Three-index inequalities that P, Q and G leave violated

Example 1: the molecule C₂H₄N₂ (SMILES C=C=NN), in the valence orbitals of 6-31G

The molecule C₂H₄N₂ (SMILES C=C=NN, with its heavy atoms numbered from the left). Its nuclei are fixed at these points, in Å:
C1 −0.005 0.135 −1.886
C2 0 −0.081 −0.607
N3 −0.013 −0.48 0.545
N4 0.096 0.237 1.7
H5 −0.924 0.24 −2.434
H6 0.912 0.204 −2.444
H7 −0.331 −0.275 2.462
H8 −0.211 1.206 1.656
We keep 22 electrons in 20 localized RHF/6-31G valence orbitals, freeze 8 core electrons and leave out everything beyond the span of the intrinsic atomic orbitals (built on a minimal ANO-RCC basis). Filled in Hartree–Fock: 1 = σ(C1–C2), 2 = π(C1–C2), 3 = σ(C1–H5), 4 = σ(C1–H6), 5 = σ(C2–N3), 6 = π(C2–N3), 7 = sp(N3), 8 = σ(N3–N4), 9 = sp(N4), 10 = σ(N4–H7), 11 = σ(N4–H8). Empty: 12 = σ*(C1–C2), 13 = π*(C1–C2), 14 = σ*(C1–H5), 15 = σ*(C1–H6), 16 = σ*(C2–N3), 17 = π*(C2–N3), 18 = σ*(N3–N4), 19 = σ*(N4–H7), 20 = σ*(N4–H8).

H is the Hamiltonian in these orbitals, defined by its integrals rounded to doubles, and E₀ is its lowest singlet energy, in this finite basis and not the continuum. Energies are in millihartree, measured from the Hartree–Fock energy, rounded to −186.77088 hartree. Hartree–Fock means the solution that our iterations reach, which need not be the lowest. Bounds are proved, rounding errors included, and other numbers are only computed. The bounds are rounded outwards, and the windows between them come from the printed numbers. A solve can stop short of its optimum, usually by under 0.1 millihartree, so two solves of the same program can differ slightly.

A lower bound L comes from a semidefinite program that writes H − L as a sum of squares, plus terms that vanish at this electron number and spin. The P, Q and G conditions supply the squares O†O in which O is a sum of terms a_p a_q (P), of terms a†_p a†_q (Q), or of terms a†_p a_q and a constant (G). The T2′ condition supplies (C + u)†(C + u) + (C + v)(C + v)†, whose three-body parts cancel. Here C is a sum of cubic terms a†_p a_q a_r, and u and v are sums of single annihilators. The T1 condition supplies C†C + CC† with C a sum of terms a_p a_q a_r. For a singlet, T1 and T2′ each split by the spin of C, into a doublet and a quartet part. The quartet part of T2′ has no u or v, so it is plain T2. The dual program minimizes the energy over one- and two-electron density matrices that give the vanishing terms a zero mean and no allowed square a negative one. No real state need have these relaxed density matrices. A square's mean is a quadratic form in its coefficients, so each condition says that this form's matrix has no negative eigenvalue. To write it, we normal-order the terms with respect to Hartree–Fock, and count distinct products of spin-orbital operators as orthonormal.

An upper bound comes from a trial state, for which we try two or more choices of orbitals and starting point, suggested by a rough solve with the whole T2′ doublet, and keep the most promising. Apart from the bound, we compute the state's second-order perturbation correction, from a random sample of its terms if there are too many to sum.

A selected-CI trial state of about 1 million determinants in localized orbitals gives E₀ ≤ −267.4, and second-order perturbation theory would lower its energy by 0.66. P, Q and G give E₀ ≥ −353.8, so the window between the bounds is 86.4 wide.

We show by hand that no state has the relaxed density matrices of P, Q and G. Any C that is cubic in creators and annihilators has {C†, C} = C†C + CC† ≥ 0, and this anticommutator is at most a two-electron operator. To find short C that violate it, we take the terms that weigh most in the lowest eigenvectors of the T1 and T2 matrices, up to 900 for each spin and symmetry, and run a beam search over sums of up to four of them. Here are a few, picked for both violation and variety, with their coefficients rounded to integers. Spin orbitals are written as an orbital's number and a spin, n is a†a, and means are in thousandths. Everything is real, so ⟨{B†, A}⟩ = ⟨{A†, B}⟩.

Inequality 1 is of type T1, on 1 = σ(C1–C2), 12 = σ*(C1–C2) and 17 = π*(C2–N3).
Let C = a17↑ a12↑ a1↑.
{C†, C} = 1 − n1↑ − n12↑ − n17↑ + n1↑ n12↑ + n1↑ n17↑ + n12↑ n17↑
operator | trial state | relaxed
n1↑ | 990.2 | 985.9
n12↑ | 9.5 | 13.8
n17↑ | 40.1 | 58.2
n1↑ n12↑ | 2.5 | 2.0
n1↑ n17↑ | 38.7 | 49.3
n12↑ n17↑ | 0.6 | 5.1
At the relaxed density matrices:
⟨{C†, C}⟩ = 1000 − 985.9 − 13.8 − 58.2 + 2.0 + 49.3 + 5.1 = −1.5
That is negative, where the trial state gives 2.0. Imposing T1 on this triple of orbitals, with every choice of spins, raises the lower bound by 0.05.

Inequality 2 is of type T2, on 10 = σ(N4–H7), 17 = π*(C2–N3) and 19 = σ*(N4–H7).
Let C = a†17↓ a19↑ a10↑.
{C†, C} = n17↓ + n10↑ n19↑ − n10↑ n17↓ − n17↓ n19↑
operator | trial state | relaxed
n17↓ | 40.07 | 58.20
n10↑ n19↑ | 1.44 | 2.17
n10↑ n17↓ | 39.39 | 52.56
n17↓ n19↑ | 0.68 | 8.91
At the relaxed density matrices:
⟨{C†, C}⟩ = 58.20 + 2.17 − 52.56 − 8.91 = −1.10
That is negative, where the trial state gives 1.44. Imposing T2′ on this triple of orbitals, with every choice of spins and any u and v, raises the lower bound by 0.01.

Inequality 3 is of type T2, on 10 = σ(N4–H7), 11 = σ(N4–H8), 17 = π*(C2–N3) and 19 = σ*(N4–H7).
Let A = a†17↑ a19↑ a10↑ and B = a†17↑ a19↑ a11↑.
{A†, A} = n17↑ − n10↑ n17↑ + n10↑ n19↑ − n17↑ n19↑
{B†, B} = n17↑ − n11↑ n17↑ + n11↑ n19↑ − n17↑ n19↑
{A†, B} = −n17↑ a†10↑ a11↑ + n19↑ a†10↑ a11↑
operator | trial state | relaxed
n17↑ | 40.07 | 58.20
n10↑ n17↑ | 39.40 | 52.72
n10↑ n19↑ | 1.44 | 2.17
n17↑ n19↑ | 0.53 | 7.75
n17↑ a†10↑ a11↑ | −0.01 | −1.04
n19↑ a†10↑ a11↑ | 1.09 | 1.75
n11↑ n17↑ | 39.39 | 52.93
n11↑ n19↑ | 10.59 | 10.97
At the relaxed density matrices:
⟨{A†, A}⟩ = 58.20 − 52.72 + 2.17 − 7.75 = −0.10
⟨{B†, B}⟩ = 58.20 − 52.93 + 10.97 − 7.75 = 8.49
⟨{A†, B}⟩ = 1.04 + 1.75 = 2.79
Take C = 3A − B. Then ⟨{C†, C}⟩ = −9·0.10 + 8.49 − 6·2.79 = −9.15.
That is negative, where the trial state gives 18.36. Imposing T2′ on these triples of orbitals, with every choice of spins and any u and v, raises the lower bound by 0.02.

Inequality 4 is of type T1, on 1 = σ(C1–C2), 6 = π(C2–N3), 12 = σ*(C1–C2) and 17 = π*(C2–N3).
Let A = a17↑ a1↑ a12↓, B = a17↑ a12↑ a1↓ and D = a12↑ a6↑ a12↓.
{A†, A} = 1 − n1↑ − n17↑ − n12↓ + n1↑ n17↑ + n1↑ n12↓ + n12↓ n17↑
{B†, B} = 1 − n12↑ − n17↑ − n1↓ + n12↑ n17↑ + n1↓ n12↑ + n1↓ n17↑
{D†, D} = 1 − n6↑ − n12↑ − n12↓ + n6↑ n12↑ + n6↑ n12↓ + n12↑ n12↓
{A†, B} = a†1↑ a†12↓ a1↓ a12↑
{A†, D} = a†1↑ a†17↑ a12↑ a6↑
{B†, D} = −a†17↑ a†1↓ a12↓ a6↑
operator | trial state | relaxed
n1↑ | 990.23 | 985.89
n17↑ | 40.07 | 58.20
n12↓ | 9.48 | 13.84
n1↑ n17↑ | 38.70 | 49.26
n1↑ n12↓ | 5.90 | 5.41
n12↓ n17↑ | 1.27 | 6.14
a†1↑ a†12↓ a1↓ a12↑ | 3.37 | 3.44
a†1↑ a†17↑ a12↑ a6↑ | 3.41 | 6.01
n12↑ | 9.48 | 13.84
n1↓ | 990.23 | 985.89
n12↑ n17↑ | 0.55 | 5.13
n1↓ n12↑ | 5.90 | 5.41
n1↓ n17↑ | 38.89 | 50.40
a†17↑ a†1↓ a12↓ a6↑ | 0.35 | 1.66
n6↑ | 965.42 | 956.93
n6↑ n12↑ | 8.74 | 9.70
n6↑ n12↓ | 8.75 | 10.86
n12↑ n12↓ | 3.03 | 7.84
At the relaxed density matrices:
⟨{A†, A}⟩ = 1000 − 985.89 − 58.20 − 13.84 + 49.26 + 5.41 + 6.14 = 2.88
⟨{B†, B}⟩ = 1000 − 13.84 − 58.20 − 985.89 + 5.13 + 5.41 + 50.40 = 3.01
⟨{D†, D}⟩ = 1000 − 956.93 − 13.84 − 13.84 + 9.70 + 10.86 + 7.84 = 43.79
⟨{A†, B}⟩ = 3.44
⟨{A†, D}⟩ = 6.01
⟨{B†, D}⟩ = −1.66
Take C = 4A − 4B − D. Then ⟨{C†, C}⟩ = 16·2.88 + 16·3.01 + 43.79 − 32·3.44 − 8·6.01 − 8·1.66 = −33.41.
That is negative, where the trial state gives 84.62. Imposing T1 on these triples of orbitals, with every choice of spins, raises the lower bound by 0.05.

Inequality 5 is of type T2, on 1 = σ(C1–C2), 2 = π(C1–C2), 4 = σ(C1–H6), 13 = π*(C1–C2), 15 = σ*(C1–H6) and 17 = π*(C2–N3).
Let A = a†4↓ a17↑ a4↑, B = a†4↓ a15↑ a4↑, D = a†1↓ a15↑ a4↑ and F = a†2↓ a13↑ a4↑.
{A†, A} = n4↓ + n4↑ n17↑ − n4↑ n4↓ − n4↓ n17↑
{B†, B} = n4↓ + n4↑ n15↑ − n4↑ n4↓ − n4↓ n15↑
{D†, D} = n1↓ + n4↑ n15↑ − n1↓ n4↑ − n1↓ n15↑
{F†, F} = n2↓ + n4↑ n13↑ − n2↓ n4↑ − n2↓ n13↑
{A†, B} = n4↑ a†17↑ a15↑ − n4↓ a†17↑ a15↑
{A†, D} = −a†17↑ a†1↓ a4↓ a15↑
{A†, F} = −a†17↑ a†2↓ a4↓ a13↑
{B†, D} = a†1↓ a4↓ − n4↑ a†1↓ a4↓ − n15↑ a†1↓ a4↓
{B†, F} = −a†15↑ a†2↓ a4↓ a13↑
{D†, F} = −a†15↑ a†2↓ a1↓ a13↑
operator | trial state | relaxed
n4↓ | 988.7 | 984.5
n4↑ n17↑ | 38.6 | 50.3
n4↑ n4↓ | 985.5 | 983.2
n4↓ n17↑ | 39.5 | 52.4
n4↑ a†17↑ a15↑ | 5.0 | 9.4
n4↓ a†17↑ a15↑ | 4.5 | 8.7
a†17↑ a†1↓ a4↓ a15↑ | 0.0 | −0.5
a†17↑ a†2↓ a4↓ a13↑ | 0.0 | 1.4
n4↑ n15↑ | 2.0 | 2.4
n4↓ n15↑ | 2.6 | 2.8
a†1↓ a4↓ | 1.4 | 1.2
n4↑ a†1↓ a4↓ | 1.0 | 1.2
n15↑ a†1↓ a4↓ | 0.3 | 0.4
a†15↑ a†2↓ a4↓ a13↑ | −4.6 | −7.4
n1↓ | 990.2 | 985.9
n1↓ n4↑ | 979.5 | 975.5
n1↓ n15↑ | 10.6 | 11.1
a†15↑ a†2↓ a1↓ a13↑ | −0.5 | −0.6
n2↓ | 968.2 | 957.0
n4↑ n13↑ | 38.1 | 43.1
n2↓ n4↑ | 958.3 | 948.5
n2↓ n13↑ | 15.8 | 19.0
At the relaxed density matrices:
⟨{A†, A}⟩ = 984.5 + 50.3 − 983.2 − 52.4 = −0.8
⟨{B†, B}⟩ = 984.5 + 2.4 − 983.2 − 2.8 = 0.9
⟨{D†, D}⟩ = 985.9 + 2.4 − 975.5 − 11.1 = 1.7
⟨{F†, F}⟩ = 957.0 + 43.1 − 948.5 − 19.0 = 32.6
⟨{A†, B}⟩ = 9.4 − 8.7 = 0.7
⟨{A†, D}⟩ = 0.5
⟨{A†, F}⟩ = −1.4
⟨{B†, D}⟩ = 1.2 − 1.2 − 0.4 = −0.4
⟨{B†, F}⟩ = 7.4
⟨{D†, F}⟩ = 0.6
Take C = 3A − 3B − D + F. Then ⟨{C†, C}⟩ = −9·0.8 + 9·0.9 + 1.7 + 32.6 − 18·0.7 − 6·0.5 − 6·1.4 − 6·0.4 − 6·7.4 − 2·0.6 = −36.8.
That is negative, where the trial state gives 41.4. Imposing T2′ on these triples of orbitals, with every choice of spins and any u and v, raises the lower bound by 0.18.

Inequality 6 is of type T1, on 1 = σ(C1–C2), 2 = π(C1–C2), 12 = σ*(C1–C2), 13 = π*(C1–C2) and 17 = π*(C2–N3).
Let A = a12↑ a1↑ a17↓, B = a17↑ a12↑ a1↓, D = a17↑ a1↑ a12↓ and F = a13↑ a2↑ a17↓.
{A†, A} = 1 − n1↑ − n12↑ − n17↓ + n1↑ n12↑ + n1↑ n17↓ + n12↑ n17↓
{B†, B} = 1 − n12↑ − n17↑ − n1↓ + n12↑ n17↑ + n1↓ n12↑ + n1↓ n17↑
{D†, D} = 1 − n1↑ − n17↑ − n12↓ + n1↑ n17↑ + n1↑ n12↓ + n12↓ n17↑
{F†, F} = 1 − n2↑ − n13↑ − n17↓ + n2↑ n13↑ + n2↑ n17↓ + n13↑ n17↓
{A†, B} = −a†1↑ a†17↓ a1↓ a17↑
{A†, D} = a†12↑ a†17↓ a12↓ a17↑
{A†, F} = a†1↑ a†12↑ a13↑ a2↑
{B†, D} = a†12↑ a†1↓ a12↓ a1↑
{B†, F} = 0
{D†, F} = 0
operator | trial state | relaxed
n1↑ | 990.23 | 985.89
n12↑ | 9.48 | 13.84
n17↓ | 40.07 | 58.20
n1↑ n12↑ | 2.53 | 1.97
n1↑ n17↓ | 38.89 | 50.40
n12↑ n17↓ | 1.27 | 6.14
a†1↑ a†17↓ a1↓ a17↑ | 0.19 | 1.13
a†12↑ a†17↓ a12↓ a17↑ | 0.72 | 1.02
a†1↑ a†12↑ a13↑ a2↑ | −0.77 | −1.58
n17↑ | 40.07 | 58.20
n1↓ | 990.23 | 985.89
n12↑ n17↑ | 0.55 | 5.13
n1↓ n12↑ | 5.90 | 5.41
n1↓ n17↑ | 38.89 | 50.40
a†12↑ a†1↓ a12↓ a1↑ | 3.37 | 3.44
n12↓ | 9.48 | 13.84
n1↑ n17↑ | 38.70 | 49.26
n1↑ n12↓ | 5.90 | 5.41
n12↓ n17↑ | 1.27 | 6.14
n2↑ | 968.21 | 957.04
n13↑ | 39.38 | 50.55
n2↑ n13↑ | 11.81 | 13.49
n2↑ n17↓ | 38.04 | 45.83
n13↑ n17↓ | 5.04 | 15.58
At the relaxed density matrices:
⟨{A†, A}⟩ = 1000 − 985.89 − 13.84 − 58.20 + 1.97 + 50.40 + 6.14 = 0.58
⟨{B†, B}⟩ = 1000 − 13.84 − 58.20 − 985.89 + 5.13 + 5.41 + 50.40 = 3.01
⟨{D†, D}⟩ = 1000 − 985.89 − 58.20 − 13.84 + 49.26 + 5.41 + 6.14 = 2.88
⟨{F†, F}⟩ = 1000 − 957.04 − 50.55 − 58.20 + 13.49 + 45.83 + 15.58 = 9.11
⟨{A†, B}⟩ = −1.13
⟨{A†, D}⟩ = 1.02
⟨{A†, F}⟩ = −1.58
⟨{B†, D}⟩ = 3.44
Take C = 4A + 4B − 4D + F. Then ⟨{C†, C}⟩ = 16·0.58 + 16·3.01 + 16·2.88 + 9.11 − 32·1.13 − 32·1.02 − 8·1.58 − 32·3.44 = −78.89.
That is negative, where the trial state gives 97.07. Imposing T1 on these triples of orbitals, with every choice of spins, raises the lower bound by 0.08.

Now we try longer operators. For each condition below we find the lowest eigenvector of its whole matrix at the relaxed density matrices of P, Q and G. We rank its cubic terms by their squared coefficient times their diagonal element's height above that eigenvalue. We take the highest, with every choice of spins on the same orbitals, and impose the condition on those alone, with any u and v for T2′. The eigenvalues are those of that smaller matrix, in thousandths. A negative eigenvalue is a violation, and any above −0.05 is shown as 0.

T1 doublet:
cubic terms | lowest eigenvalue | fifth | E₀ ≥ | gain
15 | −1.5 | 0 | −353.8 | 0.0
49 | −6.4 | 0 | −353.5 | 0.3
144 | −10.3 | −3.1 | −352.5 | 1.3
413 | −12.2 | −5.8 | −350.2 | 3.6
1364 | −13.2 | −8.9 | −338.1 | 15.7
2660 (all) | −13.3 | −11.1 | −315.8 | 38.0

T1 quartet:
cubic terms | lowest eigenvalue | fifth | E₀ ≥ | gain
10 | 0 | 0 | −353.8 | 0.0
30 | −3.0 | 0 | −353.7 | 0.1
100 | −4.9 | −1.3 | −353.0 | 0.8
300 | −6.1 | −3.1 | −351.2 | 2.6
1140 (all) | −6.5 | −5.3 | −341.7 | 12.1

T2 quartet:
cubic terms | lowest eigenvalue | fifth | E₀ ≥ | gain
10 | 0 | 0 | −353.8 | 0.0
30 | −1.9 | 0 | −353.8 | 0.0
100 | −7.3 | −2.1 | −351.7 | 2.1
300 | −9.7 | −4.5 | −348.8 | 5.0
1000 | −11.0 | −6.2 | −341.6 | 12.2
3800 (all) | −11.5 | −10.2 | −315.7 | 38.1

T2′ doublet:
cubic terms | lowest eigenvalue | fifth | E₀ ≥ | gain
17 | 0 | 0 | −353.8 | 0.0
47 | −10.3 | 0 | −353.4 | 0.4
161 | −24.5 | −0.9 | −350.4 | 3.4
477 | −33.0 | −7.9 | −340.7 | 13.1
1499 | −39.0 | −18.5 | −318.2 | 35.6
4255 | −42.1 | −26.8 | −290.5 | 63.3
8000 (all) | −42.7 | −33.7 | −271.0 | 82.8

Example 2: the molecule C₂H₆N₂ (SMILES CC1NN1), in the valence orbitals of 6-31G

The definitions and methods carry over from above, with every symbol now referring to this example.

The molecule C₂H₆N₂ (SMILES CC1NN1, with its heavy atoms numbered from the left). Its nuclei are fixed at these points, in Å:
C1 0.157 0.001 −1.494
C2 −0.465 0.12 −0.128
N3 −0.084 −0.751 0.938
N4 0.355 0.633 0.924
H5 1.227 −0.171 −1.4
H6 −0.295 −0.826 −2.039
H7 −0.001 0.919 −2.054
H8 −1.524 0.375 −0.131
H9 0.709 −1.345 0.693
H10 −0.164 1.154 1.63
We keep 24 electrons in 22 localized RHF/6-31G valence orbitals, freeze 8 core electrons and leave out everything beyond the span of the intrinsic atomic orbitals (built on a minimal ANO-RCC basis). Filled in Hartree–Fock: 1 = σ(C1–C2), 2 = σ(C1–H5), 3 = σ(C1–H6), 4 = σ(C1–H7), 5 = σ(C2–N3), 6 = σ(C2–N4), 7 = σ(C2–H8), 8 = sp(N3), 9 = σ(N3–N4), 10 = σ(N3–H9), 11 = sp(N4), 12 = σ(N4–H10). Empty: 13 = σ*(C1–C2), 14 = σ*(C1–H5), 15 = σ*(C1–H6), 16 = σ*(C1–H7), 17 = σ*(C2–N3), 18 = σ*(C2–N4), 19 = σ*(C2–H8), 20 = σ*(N3–N4), 21 = σ*(N3–H9), 22 = σ*(N4–H10).

Energies are in millihartree, measured from the Hartree–Fock energy, rounded to −187.93511 hartree.

A selected-CI trial state of about 500,000 determinants in localized orbitals gives E₀ ≤ −262.5, and second-order perturbation theory would lower its energy by 1.3. P, Q and G give E₀ ≥ −352.0, so the window between the bounds is 89.5 wide.

Inequality 1 is of type T1, on 1 = σ(C1–C2), 13 = σ*(C1–C2) and 18 = σ*(C2–N4).
Let C = a18↑ a13↑ a1↑.
{C†, C} = 1 − n1↑ − n13↑ − n18↑ + n1↑ n13↑ + n1↑ n18↑ + n13↑ n18↑
operator | trial state | relaxed
n1↑ | 987.99 | 982.00
n13↑ | 12.47 | 19.26
n18↑ | 17.83 | 25.05
n1↑ n13↑ | 2.92 | 1.98
n1↑ n18↑ | 16.96 | 16.71
n13↑ n18↑ | 0.43 | 7.33
At the relaxed density matrices:
⟨{C†, C}⟩ = 1000 − 982.00 − 19.26 − 25.05 + 1.98 + 16.71 + 7.33 = −0.29
That is negative, where the trial state gives 2.02. Imposing T1 on this triple of orbitals, with every choice of spins, raises the lower bound by less than 0.01.

Inequality 2 is of type T1, on 1 = σ(C1–C2), 13 = σ*(C1–C2) and 17 = σ*(C2–N3).
Let C = a17↑ a13↑ a1↑.
{C†, C} = 1 − n1↑ − n13↑ − n17↑ + n1↑ n13↑ + n1↑ n17↑ + n13↑ n17↑
operator | trial state | relaxed
n1↑ | 987.99 | 982.00
n13↑ | 12.47 | 19.26
n17↑ | 17.77 | 24.96
n1↑ n13↑ | 2.92 | 1.98
n1↑ n17↑ | 16.89 | 16.60
n13↑ n17↑ | 0.42 | 7.47
At the relaxed density matrices:
⟨{C†, C}⟩ = 1000 − 982.00 − 19.26 − 24.96 + 1.98 + 16.60 + 7.47 = −0.17
That is negative, where the trial state gives 2.00. Imposing T1 on this triple of orbitals, with every choice of spins, raises the lower bound by less than 0.01.

Inequality 3 is of type T2, on 1 = σ(C1–C2), 6 = σ(C2–N4), 13 = σ*(C1–C2) and 18 = σ*(C2–N4).
Let A = a†1↓ a13↑ a1↑ and B = a†6↓ a18↑ a1↑.
{A†, A} = n1↓ + n1↑ n13↑ − n1↑ n1↓ − n1↓ n13↑
{B†, B} = n6↓ + n1↑ n18↑ − n1↑ n6↓ − n6↓ n18↑
{A†, B} = −a†13↑ a†6↓ a1↓ a18↑
operator | trial state | relaxed
n1↓ | 987.99 | 982.00
n1↑ n13↑ | 2.92 | 1.98
n1↑ n1↓ | 982.91 | 978.76
n1↓ n13↑ | 5.03 | 5.16
a†13↑ a†6↓ a1↓ a18↑ | 2.33 | 4.35
n6↓ | 983.67 | 978.14
n1↑ n18↑ | 16.96 | 16.71
n1↑ n6↓ | 972.44 | 967.56
n6↓ n18↑ | 8.21 | 10.36
At the relaxed density matrices:
⟨{A†, A}⟩ = 982.00 + 1.98 − 978.76 − 5.16 = 0.06
⟨{B†, B}⟩ = 978.14 + 16.71 − 967.56 − 10.36 = 16.93
⟨{A†, B}⟩ = −4.35
Take C = 3A + B. Then ⟨{C†, C}⟩ = 9·0.06 + 16.93 − 6·4.35 = −8.63.
That is negative, where the trial state gives 32.73. Imposing T2′ on these triples of orbitals, with every choice of spins and any u and v, raises the lower bound by 0.05.

Inequality 4 is of type T1, on 1 = σ(C1–C2), 6 = σ(C2–N4), 13 = σ*(C1–C2) and 18 = σ*(C2–N4).
Let A = a13↑ a1↑ a18↓ and B = a13↑ a6↑ a13↓.
{A†, A} = 1 − n1↑ − n13↑ − n18↓ + n1↑ n13↑ + n1↑ n18↓ + n13↑ n18↓
{B†, B} = 1 − n6↑ − n13↑ − n13↓ + n6↑ n13↑ + n6↑ n13↓ + n13↑ n13↓
{A†, B} = a†1↑ a†18↓ a13↓ a6↑
operator | trial state | relaxed
n1↑ | 987.99 | 982.00
n13↑ | 12.47 | 19.26
n18↓ | 17.83 | 25.05
n1↑ n13↑ | 2.92 | 1.98
n1↑ n18↓ | 16.96 | 16.38
n13↑ n18↓ | 1.00 | 8.19
a†1↑ a†18↓ a13↓ a6↑ | 2.33 | 4.35
n6↑ | 983.67 | 978.14
n13↓ | 12.47 | 19.26
n6↑ n13↑ | 11.84 | 12.38
n6↑ n13↓ | 11.73 | 12.23
n13↑ n13↓ | 7.13 | 13.96
At the relaxed density matrices:
⟨{A†, A}⟩ = 1000 − 982.00 − 19.26 − 25.05 + 1.98 + 16.38 + 8.19 = 0.24
⟨{B†, B}⟩ = 1000 − 978.14 − 19.26 − 19.26 + 12.38 + 12.23 + 13.96 = 21.91
⟨{A†, B}⟩ = 4.35
Take C = 4A − B. Then ⟨{C†, C}⟩ = 16·0.24 + 21.91 − 8·4.35 = −9.05.
That is negative, where the trial state gives 44.89. Imposing T1 on these triples of orbitals, with every choice of spins, raises the lower bound by less than 0.01.

Inequality 5 is of type T2, on 1 = σ(C1–C2), 6 = σ(C2–N4), 7 = σ(C2–H8), 13 = σ*(C1–C2) and 18 = σ*(C2–N4).
Let A = a†6↑ a13↑ a1↑, B = a†7↑ a13↑ a1↑ and D = a†18↓ a13↓ a13↑.
{A†, A} = n6↑ − n1↑ n6↑ + n1↑ n13↑ − n6↑ n13↑
{B†, B} = n7↑ − n1↑ n7↑ + n1↑ n13↑ − n7↑ n13↑
{D†, D} = n18↓ + n13↑ n13↓ − n13↑ n18↓ − n13↓ n18↓
{A†, B} = a†7↑ a6↑ − n1↑ a†7↑ a6↑ − n13↑ a†7↑ a6↑
{A†, D} = −a†1↑ a†18↓ a13↓ a6↑
{B†, D} = −a†1↑ a†18↓ a13↓ a7↑
operator | trial state | relaxed
n6↑ | 983.67 | 978.14
n1↑ n6↑ | 971.95 | 967.38
n1↑ n13↑ | 2.92 | 1.98
n6↑ n13↑ | 11.84 | 12.38
a†7↑ a6↑ | 1.42 | 0.93
n1↑ a†7↑ a6↑ | 1.41 | 1.34
n13↑ a†7↑ a6↑ | −0.05 | −1.27
a†1↑ a†18↓ a13↓ a6↑ | 2.33 | 4.35
n7↑ | 988.66 | 983.78
n1↑ n7↑ | 976.90 | 972.86
n7↑ n13↑ | 11.81 | 12.42
a†1↑ a†18↓ a13↓ a7↑ | −0.25 | −1.26
n18↓ | 17.83 | 25.05
n13↑ n13↓ | 7.13 | 13.96
n13↑ n18↓ | 1.00 | 8.19
n13↓ n18↓ | 0.43 | 7.33
At the relaxed density matrices:
⟨{A†, A}⟩ = 978.14 − 967.38 + 1.98 − 12.38 = 0.36
⟨{B†, B}⟩ = 983.78 − 972.86 + 1.98 − 12.42 = 0.48
⟨{D†, D}⟩ = 25.05 + 13.96 − 8.19 − 7.33 = 23.49
⟨{A†, B}⟩ = 0.93 − 1.34 + 1.27 = 0.86
⟨{A†, D}⟩ = −4.35
⟨{B†, D}⟩ = 1.26
Take C = 4A − 3B + D. Then ⟨{C†, C}⟩ = 16·0.36 + 9·0.48 + 23.49 − 24·0.86 − 8·4.35 − 6·1.26 = −29.43.
That is negative, where the trial state gives 72.58. Imposing T2′ on these triples of orbitals, with every choice of spins and any u and v, raises the lower bound by 0.04.

Inequality 6 is of type T1, on 1 = σ(C1–C2), 2 = σ(C1–H5), 14 = σ*(C1–H5), 15 = σ*(C1–H6) and 16 = σ*(C1–H7).
Let A = a14↑ a2↑ a1↓, B = a14↑ a1↑ a2↓, D = a15↑ a14↑ a16↓ and F = a16↑ a14↑ a15↓.
{A†, A} = 1 − n2↑ − n14↑ − n1↓ + n2↑ n14↑ + n1↓ n2↑ + n1↓ n14↑
{B†, B} = 1 − n1↑ − n14↑ − n2↓ + n1↑ n14↑ + n1↑ n2↓ + n2↓ n14↑
{D†, D} = 1 − n14↑ − n15↑ − n16↓ + n14↑ n15↑ + n14↑ n16↓ + n15↑ n16↓
{F†, F} = 1 − n14↑ − n16↑ − n15↓ + n14↑ n16↑ + n14↑ n15↓ + n15↓ n16↑
{A†, B} = a†2↑ a†1↓ a2↓ a1↑
{A†, D} = −a†2↑ a†1↓ a16↓ a15↑
{A†, F} = −a†2↑ a†1↓ a15↓ a16↑
{B†, D} = −a†1↑ a†2↓ a16↓ a15↑
{B†, F} = −a†1↑ a†2↓ a15↓ a16↑
{D†, F} = a†15↑ a†16↓ a15↓ a16↑
operator | trial state | relaxed
n2↑ | 988.94 | 984.89
n14↑ | 10.96 | 15.58
n1↓ | 987.99 | 982.00
n2↑ n14↑ | 1.19 | 0.84
n1↓ n2↑ | 977.72 | 973.98
n1↓ n14↑ | 10.30 | 8.15
a†2↑ a†1↓ a2↓ a1↑ | 0.56 | 0.32
a†2↑ a†1↓ a16↓ a15↑ | 4.66 | 31.74
a†2↑ a†1↓ a15↓ a16↑ | 4.68 | 31.64
n1↑ | 987.99 | 982.00
n2↓ | 988.94 | 984.89
n1↑ n14↑ | 10.42 | 8.47
n1↑ n2↓ | 977.72 | 973.98
n2↓ n14↑ | 2.09 | 1.67
a†1↑ a†2↓ a16↓ a15↑ | 4.68 | 31.64
a†1↑ a†2↓ a15↓ a16↑ | 4.66 | 31.74
n15↑ | 11.04 | 15.74
n16↓ | 11.03 | 15.69
n14↑ n15↑ | 0.16 | 6.33
n14↑ n16↓ | 0.68 | 6.61
n15↑ n16↓ | 0.68 | 6.66
a†15↑ a†16↓ a15↓ a16↑ | 0.52 | 0.40
n16↑ | 11.03 | 15.69
n15↓ | 11.04 | 15.74
n14↑ n16↑ | 0.16 | 6.27
n14↑ n15↓ | 0.68 | 6.75
n15↓ n16↑ | 0.68 | 6.66
At the relaxed density matrices:
⟨{A†, A}⟩ = 1000 − 984.89 − 15.58 − 982.00 + 0.84 + 973.98 + 8.15 = 0.50
⟨{B†, B}⟩ = 1000 − 982.00 − 15.58 − 984.89 + 8.47 + 973.98 + 1.67 = 1.65
⟨{D†, D}⟩ = 1000 − 15.58 − 15.74 − 15.69 + 6.33 + 6.61 + 6.66 = 972.59
⟨{F†, F}⟩ = 1000 − 15.58 − 15.69 − 15.74 + 6.27 + 6.75 + 6.66 = 972.67
⟨{A†, B}⟩ = 0.32
⟨{A†, D}⟩ = −31.74
⟨{A†, F}⟩ = −31.64
⟨{B†, D}⟩ = −31.64
⟨{B†, F}⟩ = −31.74
⟨{D†, F}⟩ = 0.40
Take C = 15A + 11B + D + F. Then ⟨{C†, C}⟩ = 225·0.50 + 121·1.65 + 972.59 + 972.67 + 330·0.32 − 30·31.74 − 30·31.64 − 22·31.64 − 22·31.74 + 2·0.40 = −931.95.
That is negative, where the trial state gives 2217.28. Imposing T1 on these triples of orbitals, with every choice of spins, raises the lower bound by 0.11.

Now we try longer operators.

T1 doublet:
cubic terms | lowest eigenvalue | fifth | E₀ ≥ | gain
17 | −2.3 | 0 | −351.9 | 0.1
43 | −5.7 | −1.1 | −351.3 | 0.7
151 | −9.3 | −6.1 | −347.7 | 4.3
432 | −11.3 | −8.4 | −342.1 | 9.9
1422 | −12.7 | −10.5 | −330.2 | 21.8
3542 (all) | −13.0 | −12.0 | −311.0 | 41.0

T1 quartet:
cubic terms | lowest eigenvalue | fifth | E₀ ≥ | gain
10 | −3.4 | 0 | −351.7 | 0.3
30 | −4.9 | 0 | −351.4 | 0.6
100 | −6.0 | −0.5 | −351.0 | 1.0
300 | −6.8 | −2.4 | −350.3 | 1.7
1540 (all) | −7.2 | −5.1 | −339.2 | 12.8

T2′ doublet:
cubic terms | lowest eigenvalue | fifth | E₀ ≥ | gain
16 | −4.4 | 0 | −351.3 | 0.7
53 | −13.6 | −0.9 | −350.0 | 2.0
171 | −23.6 | −3.7 | −346.2 | 5.8
494 | −31.5 | −10.6 | −335.6 | 16.4
1572 | −38.5 | −21.3 | −312.2 | 39.8
4367 | −42.9 | −27.6 | −289.7 | 62.3
10648 (all) | −44.1 | −37.3 | −266.1 | 85.9